Proving the ground-state spin of a six-site cluster with six bonds as a site energy varies

The six sites have one orbital each, and the six bonds are 1–2–3–4, 1–6, 2–4 and 2–5. The Hamiltonian is H = −t Σ hᵢⱼ + U Σ nᵢ↑nᵢ↓, where hᵢⱼ = Σσ (c†ᵢσ cⱼσ + h.c.) hops along a bond. Here t = −1 and U = 8, so energies are in units of |t|.

Let H(λ) be this Hamiltonian with the energy of site 2 lowered by λ. E(S) is the finite model's lowest energy with six electrons and total spin S. Which spin is lowest at each point of 4 ≤ λ ≤ 6?

Lower bounds are rounded down, intervals where the spin is proved are rounded inwards, and those that contain a crossing outwards. Percentages come from the printed intervals.

Values on a grid prove nothing in between, but each E is a minimum of functions linear in λ, and so is concave. It therefore lies above the chord through any two lower bounds, between their points, and below the straight line ⟨H(λ)⟩ of any one trial state, whose slope is that state's occupation of the shifted sites, with a minus sign. The lower bounds below come from verified Cholesky factorizations (the numbers of multiplets are 175 for S = 0 and 189 for S = 1; 0.2 s in all), and the lines from the lowest state at each point, rounded upwards.

λ | E(0) ≥ | line above E(0) | E(1) ≥ | line above E(1) | other spins ≥
4 | −5.9971 | −1.563 − 1.1084λ | −5.9096 | −1.2243 − 1.1712λ | −5.5244
5 | −7.1339 | −1.2891 − 1.1689λ | −7.1161 | −0.8893 − 1.2453λ | −6.7302
5.22 | −7.3928 | −1.2036 − 1.1856λ | −7.3921 | −0.7906 − 1.2646λ | −7.0061
5.4 | −7.6076 | −1.1252 − 1.2004λ | −7.6212 | −0.7022 − 1.2812λ | −7.2350
6 | −8.3443 | −0.7999 − 1.2573λ | −8.4079 | −0.3553 − 1.342λ | −8.0206

The lines above E(0) from λ = 4 and 5 meet at λ ≈ 4.52727, at a height of −6.5810. The nearest rival chord, under E(1), is at −6.5458 there and clears both ends too, so S = 0 on that whole interval. Between λ = 5 and 5.22, the chord under E(1) minus the line −1.2891 − 1.1689λ above E(0) goes from 0.0175 to −0.001342, which gives S = 0 from 5 up to 5.204. Between λ = 5.4 and 5.22, the chord under E(0) minus the line −0.7022 − 1.2812λ above E(1) goes from 0.01308 to −0.002736, which gives S = 1 from 5.4 down to 5.252. The points were chosen one at a time, each near the middle of a long stretch that was still open. Using every interval's chords and the lines from its two ends, they decide this much:

point added | proved | share of the range left open
4 and 6 | S = 0 on (4, 4.61); S = 1 on (5.63, 6) | 51%
5 | S = 0 on (4, 5.14); S = 1 on (5.52, 6) | 19%
5.4 | S = 0 on (4, 5.18); S = 1 on (5.27, 6) | 4.5%
5.22 | S = 0 on (4, 5.223); S = 1 on (5.234, 6) | 0.55%

The singlet and the triplet cross somewhere in 5.223 ≤ λ ≤ 5.234. At λ = 5.22 their lines' slopes are −1.1856 and −1.2646, so raising λ favours the triplet.